Second-order perturbation theory made rigorous: a lower bound on the ⁴P energy of Ni²³⁺

In Ni²³⁺, N = 5 electrons move around a fixed nucleus of charge Z = 28. In atomic units their nonrelativistic Hamiltonian is H = Σ h_i + Σ 1/r_ij, with h = −½∇² − Z/r and the second sum over the 10 pairs. We bound E, the lowest energy with total spin S = 3/2, orbital angular momentum L = 1 and even parity, in the continuum and not just in a basis set. H conserves those and the z components of S and L, so we fix them all. States and levels of H always mean those of this sector. Working is shown rounded, but the final bounds have been verified in interval arithmetic from the exact integrals. Bounds on E are rounded outwards, and the windows between them come from the printed numbers. Some other working uses unrounded values, so its last digits may not match, and a number printed as zero may only be small.

Shells and pairs
The levels of h are −Z²/2n², which is −392 for the K shell (1s) and −98 for the L shell (2s and 2p). Call everything orthogonal to them external, or X. There h ≥ −Z²/18 = −43.6. The lowest occupation of the shells is K²L³, with a one-electron energy of −(11/8)Z² = −1078. Its only ⁴P term comes from the configuration 1s² 2s 2p². Call it Φ. Here are the hydrogenic pair states ψ, with the mean number of pairs that Φ has in each. The last column is the squared norm of the part of ψ/r₁₂ in which both electrons are external.
pair | number | ⟨r₁₂⟩ | ⟨1/r₁₂⟩ | both external
1s² ¹S | 1 | 0.07812 | 17.50 | 150
1s2s ¹S | 1/2 | 0.2204 | 6.491 | 28.5
1s2s ³S | 3/2 | 0.2236 | 5.262 | 0.775
1s2p ¹P° | 1 | 0.1824 | 7.276 | 14.8
1s2p ³P° | 3 | 0.1922 | 6.320 | 3.44
2s² ¹S | 0 | 0.3023 | 4.211 | –
2s2p ¹P° | 0 | 0.2402 | 5.359 | –
2s2p ³P° | 2 | 0.3181 | 3.719 | 1.25
2p² ¹S | 0 | 0.2440 | 6.070 | –
2p² ³P | 1 | 0.2578 | 4.594 | 2.83
2p² ¹D | 0 | 0.2523 | 5.184 | –
The pairs 2s² ¹S and 2p² ¹S have the same symmetry. The element between them is 0.06742 for r₁₂.

The upper bound
Summed over the pairs, the repulsion is 17.50 + (1/2)·6.491 + (3/2)·5.262 + 7.276 + 3·6.320 + 2·3.719 + 4.594 = 66.9, so the hydrogenic state has the energy −1011.1. With Z − q in place of Z in its orbitals, it has −(11/8)(Z² − q²) + 2.390(Z − q). That is least at q = 0.869, and gives E ≤ −1012.1. Hydrogenic orbitals with the separate charges 27.7 for 1s, 26.7 for 2s and 25.7 for 2p, made orthogonal in order of n, give E ≤ −1012.9.

Floors under the other states
Bazley's inequality says that 1/r₁₂ ≥ Π(Π r₁₂ Π)⁻¹Π for any projector Π on pair states. For each pair we may choose Π according to where the other electrons are, since that commutes with everything that acts on the pair. Take Π to project on the KK, KL or LL pair states, whichever makes the number of K electrons 2. The resulting Hamiltonian conserves the occupation of the shells. With two K electrons, each pair within the K and L shells keeps a repulsion of 1/⟨r₁₂⟩. The exception is 2s² ¹S with 2p² ¹S, whose 2 × 2 matrix has to be inverted. That gives them 3.525 and 4.367, with −0.9739 between them. All other pairs keep nothing.

In K²L²X, the K and L electrons must have spin 1. Of such terms, 1s² 2s 2p ³P° keeps the least repulsion, 12.80 + (1/2)·4.538 + (3/2)·4.472 + (1/2)·5.481 + (3/2)·5.203 + 3.144 = 35.5. In the same way, each other occupation that occurs in the sector has a floor under its energy.
occupation | one-electron energy ≥ | lowest term | repulsion kept | floor
K²L²X | −1023.6 | 1s² 2s 2p ³P° | 35.5 | −988.1
K²LX² | −969.1 | 1s² 2s ²S | 21.8 | −947.3
KL⁴ | −784.0 | – | 0 | −784.0
KL³X | −729.6 | – | 0 | −729.6
KL²X² | −675.1 | – | 0 | −675.1
L⁵ | −490.0 | – | 0 | −490.0
L⁴X | −435.6 | – | 0 | −435.6
L³X² | −381.1 | – | 0 | −381.1
Of the remaining occupations that symmetry doesn't rule out, K²X³ has the lowest floor, −901.9.
Φ itself keeps a repulsion of 53.0, for an energy of −1025.0. So far, then, E ≥ −1025.0.

Treating Φ exactly
We needn't give up any repulsion in Φ. Let μ = ⟨Φ|H|Φ⟩ = −1011.1, and let R = (H − μ)Φ be the residual. Divide the states orthogonal to Φ into parts, such that H is at least the operator that equals μ + g_c on part c, and let w_c be the squared norm of R in that part. For a state aΦ + Σ χ_c, completing the square in each χ_c gives
⟨H − μ + x⟩ ≥ x|a|² + Σ [2 Re(a⟨χ_c|R⟩) + (x + g_c)|χ_c|²] ≥ [x − Σ w_c/(x + g_c)]|a|².
So E ≥ μ − x whenever every x + g_c is positive and x ≥ Σ w_c/(x + g_c). This is the Feshbach–Schur, or Löwdin, bound. Each gap g_c is a floor less μ.

Since Φ is an eigenstate of Σ h_i, R is just the part of (Σ 1/r_ij)Φ that is orthogonal to Φ. Its weight in KL²X² is (1/2)·28.5 + (3/2)·0.775 + 14.8 + 3·3.44 = 40.5. Its weight in K²L²X can be estimated from the spherical mean Y(r) of the potential that an outer electron feels from the others. The external part of Y times its orbital has a squared norm of ⟨Y²⟩ less the part within K and L, which is 539.0 − 464.0 = 74.9 for 2s and 608.4 − 539.2 = 69.1 for 2p. That adds up to 213 over the outer electrons, and with exchange and the other moves it is 168. Its whole squared norm is the variance σ² = 442, and the lowest gap is g = 23.0. Temple's inequality would give x = σ²/g = 19.2. Our inequality with a single part needs x(x + 23.0) = 442, or x = 12.5. But not all of R lies at the lowest floor. With one part for each occupation, x = 6.4:
part | weight w | gap g | w/(x + g)
K²L²X | 168 | 23.0 | 5.7
K²LX² | 5.32 | 63.8 | 0.1
KL⁴ | 10.5 | 227.1 | 0.0
KL³X | 61.2 | 281.5 | 0.2
KL²X² | 40.5 | 336.0 | 0.1
L⁵ | 0.228 | 521.1 | 0.0
L⁴X | 5.90 | 575.5 | 0.0
L³X² | 150 | 630.0 | 0.2

Step 1
We can divide a part further by the hydrogenic shell n of its external electrons, counting the continuum as n = ∞. Beyond shell n, each has h ≥ −Z²/2(n + 1)². At each step we try separating the next shell wherever we can, as far as n = 4 for one external electron and n = 3 for two.

Fixing the angular momentum l of a lone external electron fixes the parity of the others and limits their L, which can rule out their lowest term. In each part of K²L²X that isn't yet divided by l, we try separating the l with the most weight among those that would raise the floor.

The Hamiltonian H′ behind the floors discards D = H − H′ ≥ 0, whose mean in Φ is Δ = 66.9 − 53.0 = 13.9. With P = |Φ⟩⟨Φ|, our bound amounts to dropping (1 − P)D(1 − P). If we drop (1 − τP)D(1 − τP) instead, R is multiplied by τ, and Φ loses (1 − τ)²Δ. Writing s = Σ w_c/(x + g_c), the condition becomes x ≥ (1 − τ)²Δ + τ²s, which at the best τ is x ≥ sΔ/(s + Δ).

Of the seven divisions that we try, we list the best two.
try | x falls by
separate n = 3 in K²L²X | 1.4
separate l = 0 in K²L²X | 0.1
use the discarded repulsion | 1.8
So we use the discarded repulsion. Then x = 4.6, with s = 6.8.

Step 2
Of the seven divisions that we try, we list the best three.
try | x falls by
separate n = 3 in K²L²X | 0.8
separate l = 0 in K²L²X | 0.1
separate n = 3 in K²LX² | 0.0
So we separate n = 3 in K²L²X. Then x = 3.7, with:
part | weight w | gap g | w/(x + g)
K²L²X with n = 3 for X | 49.5 | 23.0 | 1.9
K²L²X with n ≥ 4 for X | 118 | 42.1 | 2.6

Step 3
The floors don't need any repulsion in Φ. So where Π would put a pair's electron back in the L shell to make K²L³, we can instead project on pairs with that electron in shell n = 3. The largest eigenvalue of r₁₂ is under 13.62/Z with a K partner and 16.81/Z with an L partner, so that shell's floor in K²L²X rises by 28(2/13.62 + 2/16.81) = 7.4. But Φ then keeps only its KK repulsion, so Δ grows to 54.1.

Of the eight divisions that we try, we list the best three.
try | x falls by
separate l = 0 in K²L²X with n = 3 for X | 0.0
separate n = 4 in K²L²X | 0.2
separate l = 0 in K²L²X with n ≥ 4 for X | 0.0
let the n = 3 electron of K²L²X feel the repulsion | −0.6
We keep a try only if it lowers x by at least 0.2, before rounding. Here none does, so we stop.

The proof
Take x = 3.8. The lowest gap of any state is 23.0, so every x + g_c is positive, and Σ w_c/(x + g_c) = 49.546/26.803 + 118.22/45.858 + 5.3249/67.558 + 10.516/230.89 + 61.246/285.34 + 40.529/339.78 + 0.22846/524.89 + 5.8974/579.34 + 150.20/633.78 = 5.13. With Δ = 13.87, that makes sΔ/(s + Δ) = 3.75 ≤ x. So E ≥ μ − 3.8, with μ ≥ −1011.1.

Result
−1014.9 ≤ E ≤ −1012.9. The window of 2.0 is 3.0% of the hydrogenic state's repulsion, where Bazley's inequality alone left 12.1.